Exact dimer ground states of a spin-½ chain with one dimer and a lone spin per cell

Each cell n ∈ ℤ has spins aₙ, bₙ and cₙ of length ½ (ħ = 1), in that order. With Tₙ = aₙ + bₙ,

H = D + λV, D = Σₙ 0.5 Tₙ², V = Σₙ [aₙ·Tₙ₊₁ − cₙ·Tₙ + aₙ₊₁·Tₙ].

Singlets on these dimers have energy 0. Bracket the range −λ₋ ≤ λ ≤ λ₊ in which no state is lower.

Bounds are rounded outwards (lower ones down, upper ones up), but values after ≈ are rounded to the nearest. Percentages come from the printed bounds.

If C is a spin, or a sum of spins, outside a dimer of total spin T, and has length at most ℓ, then −r T²/2 ≤ C·T ≤ ℓ T²/2, with r = 1 for ℓ = ½ and ℓ + 1 otherwise, the triplet being the worst case. H ≥ 0 as long as each dimer's term in D pays for its terms in λV.

For λ > 0, the terms of V, grouped by dimer, obey (aₙ₋₁ + aₙ₊₁)·Tₙ − cₙ·Tₙ ≥ −(2 + 1/2) Tₙ²/2, so λ₊ ≥ 2/5. H is also the sum of the translates of

0.15 T₁² + 0.25 T₂² + 0.1 T₃² + λ[0.3 a₁·T₂ + 0.7 a₂·T₃ − 0.35 c₁·T₁ − 0.65 c₂·T₂ + 0.75 a₂·T₁ + 0.25 a₃·T₂],

which on a₁…b₃ first turns negative at |λ| = 0.5004 for total spin 0, 0.4741 for 1, 0.4697 for 2 and 0.5325 for 3 (and no sooner for any other), so λ₊ ≥ 0.469.

Any state with ⟨λV⟩ < 0 wins once |λ| > ⟨D⟩/|⟨V⟩|. Trial states that gained little or nothing are left out. As a product state that repeats every two cells, couple b₁ + a₃ (spin 1) with a₂ to total spin ½, pointing up, so that, for example, ⟨b₁·a₂⟩ = −1/2, ⟨bᶻ₁⟩ = 1/3 and ⟨aᶻ₂⟩ = −1/6; point c₁ up and b₂, c₂ down. Per cell this has ⟨D⟩ = 61/72 and ⟨V⟩ = −4/3, so λ₊ ≤ 61/96 ≈ 0.6354. The best state of a finite run, with singlets and unpolarized lone spins elsewhere, gives λ₊ ≤ 0.6253 on a₁…b₃ (total spin 1), 0.5975 on a₁…c₃ (5/2), 0.5669 on a₁…b₄ (3/2) and 0.5567 on a₁…c₄ (3). Matrix-product states of bond dimension χ give λ₊ ≤ 0.9392/1.7686 ≤ 0.5311 (χ = 4), 0.7746/1.4928 ≤ 0.5189 (χ = 8) and 0.5739/1.1156 ≤ 0.5145 (χ = 16). The shares printed above for a₁…b₃ are rounded, so its optimized bound below is higher. Sharing each term among its copies in a cluster, equally or optimally, gives these lower bounds on λ₊:

best cluster tried of each length | equal shares | optimized | short of 0.5145 by | time
a₁…b₂ | 0.4109 | 0.415 | 19% | 0.02 s
a₁…c₂ | 0.419 | 0.419 | 19% | 0.02 s
a₁…a₃ | 0.403 | 0.438 | 15% | 0.03 s
a₁…b₃ | 0.416 | 0.471 | 8.5% | 0.05 s
a₁…c₃ | 0.431 | 0.472 | 8.3% | 0.09 s
a₁…a₄ | 0.424 | 0.475 | 7.7% | 0.2 s
a₁…b₄ | 0.425 | 0.488 | 5.2% | 0.7 s
a₁…c₄ | 0.441 | 0.489 | 5.0% | 3 s

So 0.489 ≤ λ₊ ≤ 0.5145. The lower bound comes from the row a₁…c₄, and the upper from the state with χ = 16, by separate certificates that are not printed.

For λ < 0, the terms of −V, grouped by dimer, obey cₙ·Tₙ − (aₙ₋₁ + aₙ₊₁)·Tₙ ≥ −(1 + 1) Tₙ²/2, so λ₋ ≥ 1/2. H is also the sum of the translates of

0.25 T₁² + 0.25 T₂² + λ[a₁·T₂ − 0.5 c₁·T₁ − 0.5 c₂·T₂ + a₂·T₁],

which on a₁…c₂ first turns negative at |λ| = 0.5302 for total spin 0, 0.5302 for 1, 0.8000 for 2 and 2.0000 for 3, so λ₋ ≥ 0.53.

As a product state that repeats every cell, couple b₁ with c₁ to a singlet, so that ⟨b₁·c₁⟩ = −3/4; point a₁ up. Per cell this has ⟨D⟩ = 3/4 and ⟨V⟩ = 5/4, so λ₋ ≤ 3/5. Matrix-product states give λ₋ ≤ 0.9545/1.7343 ≤ 0.5504 (χ = 4) and 0.9028/1.6538 ≤ 0.5459 (χ = 8). Clusters give these lower bounds on λ₋:

best cluster tried of each length | equal shares | optimized | short of 0.5459 by | time
a₁…b₂ | 0.413 | 0.523 | 4.2% | 0.02 s
a₁…c₂ | 0.530 | 0.530 | 2.9% | 0.02 s
a₁…a₃ | 0.503 | 0.5403 | 1.0% | 0.02 s
c₁…a₄ | 0.503 | 0.5403 | 1.0% | 0.03 s
a₁…c₃ | 0.527 | 0.5403 | 1.0% | 0.05 s
a₁…a₄ | 0.515 | 0.5418 | 0.75% | 0.1 s
a₁…b₄ | 0.460 | 0.5419 | 0.73% | 0.5 s
a₁…c₄ | 0.524 | 0.5421 | 0.70% | 3 s

So 0.5421 ≤ λ₋ ≤ 0.5459. The lower bound comes from the row a₁…c₄, and the upper from the state with χ = 8, by separate certificates that are not printed.